Building a superpotential for a three-quarter-power potential for bottomonium, one function at a time

In the continuum in three dimensions, H = −0.2∇² + V(r), in GeV and GeV⁻¹, for two quarks of mass 5, with V(r) = −0.6/r^(3/4) + 0.3r^(3/4). Bound the lowest level E with ℓ = 0 and with ℓ = 1 by factorizing H. Errors are relative to the kinetic energy.

Bounds are rounded outwards (lower ones down, upper ones up). Errors come from the printed numbers, unless stated otherwise; those marked "under" are worst cases, rounded up.

For ℓ = 0 and any φ(r), let A = d/dr − 1/r + φ. On reduced radial functions H = 0.2A†A + L, where L = V + 0.2(φ′ + 2φ/r − φ²), so E ≥ inf L (Barta), as A†A ≥ 0. If the solution of Au = 0 has a finite norm and energy, it gives the upper bound ⟨L⟩. Maximizing inf L is a convex problem. Of 30 candidate terms, each step adds the one that does best and can be rounded and proved in interval arithmetic, with near ties going to the shorter formula. A few of the others, picked by rank, are compared with it, using unrounded and uncertified optima. The tables give each step's bounds, L at a few radii, and the time to round and prove the lower bound. Errors are measured from the middle of the node count's interval.

1. Alone, r^(1/4) leaves an error of 3.6%. Using a constant instead would make it 7.7 times as large, and using 1/(5 + r) instead would make it 11 times as large. With φ = 1.4r^(1/4), L = 0.03/r^(3/4) − 0.392√r + 0.3r^(3/4) ≥ −0.063, tightest at r ≈ 0.93. Here u = r exp(−1.12r^(5/4)).
2. Adding r e^(−2r) removes 77% of the error. That gain would be 97% as large with r/√(25 + r²), 1.7% with e^(−2r) and under 1% with 1/r. With φ = 1.44r^(1/4) − 0.3r e^(−2r), L = 0.048/r^(3/4) − 0.41472√r + 0.3r^(3/4) − 0.18e^(−2r) + 0.12r e^(−2r) + 0.1728r^(5/4) e^(−2r) − 0.018r²e^(−4r) ≥ −0.0524, tightest at r ≈ 0.51 and 1.3. Here u = r exp(−1.152r^(5/4) − 0.075e^(−2r) − 0.15r e^(−2r)).
3. Adding r/√(25 + r²) removes 83% of the error. That gain would be 85% as large with r/(25 + r²), 4.4% with 1/(2 + r) and under 1% with 1/r. With φ = 4r^(1/4)/3 − 0.06r e^(−2r) + 0.37r/√(25 + r²), L = −16√r/45 + 0.3r^(3/4) + 0.222/√(25 + r²) − 74r^(5/4)/(375√(25 + r²)) − 0.02738r²/(25 + r²) − 0.074r²/(25 + r²)^(3/2) − 0.036e^(−2r) + 0.024r e^(−2r) + 0.032r^(5/4) e^(−2r) + 0.00888r²e^(−2r)/√(25 + r²) − 0.00072r²e^(−4r) ≥ −0.04972, tightest at r ≈ 0.37 and 1.4.
4. Adding 1/(0.2 + r) removes 84% of the error. That gain would be 98% as large with a constant. With φ = 1.299r^(1/4) + 0.011r e^(−2r) + 0.4836r/√(25 + r²) + 0.0032/(0.2 + r), φ′ = 0.32475/r^(3/4) + 0.011(1 − 2r)e^(−2r) + 12.09/(25 + r²)^(3/2) − 0.08/(1 + 5r)² and L ≥ −0.049258, tightest at r ≈ 0.20, 0.73 and 1.6.
5. Adding r e^(−0.04r²) removes 65% of the error. That gain would be 69% as large with r/(25 + r²). With φ = 1.313r^(1/4) − 0.012r e^(−2r) + 0.61r/√(25 + r²) + 0.001373/(0.2 + r) − 0.035405r e^(−0.04r²), φ′ = 0.32825/r^(3/4) + 0.012(2r − 1)e^(−2r) + 15.25/(25 + r²)^(3/2) − 0.034325/(1 + 5r)² + 0.0014162(2r² − 25)e^(−0.04r²) and L ≥ −0.049201, tightest at r ≈ 0.60 and 1.8.

A validated node count gives −0.049169629 < E < −0.049169628, with a kinetic energy near 0.385.
step | lower | error | upper | error | L(0.1) | L(0.5) | L(0.94) | L(1.5) | L(3) | time
1 | −0.063 | 3.6% | −0.04896 | 0.054% | 0.098 | −0.048 | −0.062 | −0.051 | 0.018 | 10 ms
2 | −0.0524 | 0.84% | −0.049131 | 0.010% | 0.0624 | −0.0522 | −0.0516 | −0.0517 | −0.0113 | 40 ms
3 | −0.04972 | 0.14% | −0.0491673 | 0.00060% | −0.04296 | −0.04952 | −0.04933 | −0.04967 | −0.0377 | 90 ms
4 | −0.049258 | 0.023% | −0.04916938 | 0.000065% | −0.04794 | −0.049219 | −0.049240 | −0.049246 | −0.04541 | 0.2 s
5 | −0.049201 | 0.0081% | −0.0491696266 | under 7×10⁻⁷% | −0.049088 | −0.049191 | −0.049175 | −0.049186 | −0.048818 | 0.3 s

Refitting without one term multiplies the final unrounded error by 330 (r^(1/4)), 1.6 (r e^(−2r)), 13 (r/√(25 + r²)), 8.7 (1/(0.2 + r)) and 2.8 (r e^(−0.04r²)). At step 2 the dual optimum (uncertified), the lowest-energy distribution that these terms can't rule out, puts probabilities 0.43 and 0.57 at r ≈ 0.487 and 1.34. Its ⟨r⟩ ≈ 0.973 and ⟨V⟩ ≈ −0.429 compare with the true 1.02 and −0.434.

For ℓ = 1, L = V + 0.2(φ′ + 4φ/r − φ²).

1. Alone, r^(1/4) leaves an error of 7.9%. Using a constant instead would make it 2.5 times as large, and using 1/(5 + r) instead would make it 3.9 times as large. With φ = 1.1r^(1/4), L = 0.335/r^(3/4) − 0.242√r + 0.3r^(3/4) ≥ 0.356, tightest at r ≈ 1.7. Here u = r² exp(−0.88r^(5/4)).
2. Adding r/√(25 + r²) removes 96% of the error. That gain would be 93% as large with r/(25 + r²). With φ = 0.8r^(1/4) + 1.051r/√(25 + r²), L = 0.08/r^(3/4) − 0.128√r + 0.3r^(3/4) + 1.051/√(25 + r²) − 0.33632r^(5/4)/√(25 + r²) − 0.2209202r²/(25 + r²) − 0.2102r²/(25 + r²)^(3/2) ≥ 0.38143, tightest at r ≈ 1.2 and 2.7. Here u = r² exp(−0.64r^(5/4) − 1.051√(25 + r²)).
3. Adding r e^(−r) removes 72% of the error. That gain would be 71% as large with r/√(1 + r²). With φ = 0.707r^(1/4) + 1.25r/√(25 + r²) + 0.128r e^(−r), φ′ = 0.17675/r^(3/4) + 31.25/(25 + r²)^(3/2) + 0.128(1 − r)e^(−r) and L ≥ 0.38213, tightest at r ≈ 1.2 and 2.5.

A validated node count gives 0.38240012 < E < 0.38240013, with a kinetic energy near 0.334.
step | lower | error | upper | error | L(0.5) | L(1.1) | L(1.8) | L(2.6) | L(4) | time
1 | 0.356 | 7.9% | 0.3842 | 0.54% | 0.571 | 0.380 | 0.357 | 0.388 | 0.483 | 10 ms
2 | 0.38143 | 0.29% | 0.3824068 | 0.0020% | 0.4008 | 0.38165 | 0.38189 | 0.38144 | 0.38880 | 50 ms
3 | 0.38213 | 0.081% | 0.3824025 | 0.00071% | 0.38329 | 0.38215 | 0.38230 | 0.38214 | 0.38843 | 0.1 s

At step 3 the dual optimum (uncertified), the lowest-energy distribution that these terms can't rule out, puts probabilities 0.0012, 0.5061 and 0.4927 at r ≈ 0.0560, 1.19 and 2.53. Its ⟨r⟩ ≈ 1.85 and ⟨V⟩ ≈ 0.0494 compare with the true 1.85 and 0.0488.

These factorizations alone put the excitation energy between 0.43129 and 0.43161.